A two-dimensional exciton near a dielectric interface in a magnetic field

At the distance d = 0.5 begins a medium with 9 times the permittivity, so v = 1/r − 0.8/√(r² + 1). In excitonic units the relative motion in the continuum plane has H = −½∇² + V, with V = −v + 0.005r² for equal masses and zero pseudomomentum in a field B = 0.2. Enclose E, the lowest level with angular momentum m = 3.

Bounds are rounded outwards (lower ones down, upper ones up), and coefficients so as to raise the parabola. Gaps and percentages come from the printed numbers.

On radial functions, with measure r dr, H = −½(d²/dr² + (1/r)d/dr) + 4.5/r² + V. Near 0, v ≈ 1/r − 0.8, and far out v ≈ 0.2/r + 0.4/r³. Since V ≥ −1/r, the Coulomb level with no nodes, n = 7/2, gives E ≥ −1²/(2·3.5²) = −2/49. V is concave in r², so it lies below the parabola −0.0544 + 0.005538r² that touches at r = 6. Its frequency is ω = √0.011076, so E ≤ −0.0544 + 4ω ≤ 0.3666.

The positive function ψ = r³ (r + 340)^(7140) exp(−(149/7)r) has
  Hψ/ψ = V − 22201/98 + 1/r + 152053.5/(r + 340) − 25486230/(r + 340)².
Interval arithmetic shows that this exceeds 0.341 everywhere, so by Barta's theorem E does too.
Some values, each from the unrounded v:
r | r·v | V | parabola | Hψ/ψ
0.2 | 0.843 | −4.22 | −0.0542 | 0.987
0.6 | 0.588 | −0.979 | −0.0524 | 0.882
1 | 0.434 | −0.429 | −0.0489 | 0.757
3 | 0.241 | −0.0354 | −0.00456 | 0.432
4 | 0.224 | 0.0240 | 0.0342 | 0.377
6 | 0.211 | 0.145 | 0.145 | 0.343
9 | 0.205 | 0.382 | 0.394 | 0.391
10 | 0.204 | 0.480 | 0.499 | 0.427
30 | 0.200 | 4.49 | 4.93 | 2.77

Temple's E ≥ ⟨H⟩ − variance/(ρ − ⟨H⟩) needs a floor ρ under all but one level of m = 3. Counting nodes in a staircase below V gives ρ = 0.555. The trial φ = r³ (1 + (339/700)r)exp(−0.77r) has Hφ = r³ (15703/17500 − 0.1435665r)exp(−0.77r) + (V + 1/r)φ, so ⟨H⟩ ≈ 0.20568 − 0.04010 + 0.20969 = 0.37527, the first term being kinetic, with variance 0.00630. Subtracting 0.00630/0.180 gives E ≥ 0.340.

Lehmann's and Ritz's bounds from r³ (1 + (α − 2/7)r)exp(−αr), with a geometric sequence of α chosen afresh in each row. The moments (uncertified) are Ritz's, and the variance is that of the mixture with the highest Temple bound. Gaps are relative to the last ⟨v⟩.
functions | first α | ratio | ⟨r⟩ | ⟨v⟩ | variance | lower | upper | gap/⟨v⟩ | seconds, given the α
1 | 0.77 | – | 6.15 | 0.0401 | 0.0063 | 0.340 | 0.376 | 0.92 | 0.006
2 | 0.88 | 1.3 | 6.08 | 0.0390 | 0.0021 | 0.355 | 0.366 | 0.28 | 0.008
3 | 1 | 1.2 | 6.01 | 0.0391 | 7.8e-4 | 0.3591 | 0.3631 | 0.10 | 0.01
5 | 0.6 | 1.2 | 5.96 | 0.0392 | 1.9e-4 | 0.36095 | 0.36174 | 0.020 | 0.01
8 | 0.7 | 1.2 | 5.95 | 0.0392 | 1.6e-5 | 0.361517 | 0.361577 | 0.0015 | 0.02
12 | 0.5 | 1.2 | 5.95 | 0.0392 | 1.8e-6 | 0.3615602 | 0.3615667 | 1.7e-4 | 0.03
17 | 0.5 | 1.2 | 5.95 | 0.0392 | 4.9e-7 | 0.3615643 | 0.3615664 | 5.4e-5 | 0.03

So 0.3615643 ≤ E ≤ 0.3615664. Half of the variance comes from r < 7.4 with one function, and from r < 13 with 17. Relative to ⟨v⟩, the earlier lower bounds fall short of the best upper one by 1030% (Coulomb) and 52% (Barta).

Some low levels:
m, level | parabola | lower | upper
0, 1 | 0.003 | −1.293942 | −1.293941
1, 1 | 0.1488 | 0.116963 | 0.116965
0, 2 | 0.2604 | 0.099600 | 0.099613
2, 1 | 0.2604 | 0.250928 | 0.250931
1, 2 | 0.3666 | 0.325478 | 0.325509
0, 3 | 0.4704 | 0.330269 | 0.330297
So 2p lies at least 0.0173 above 2s.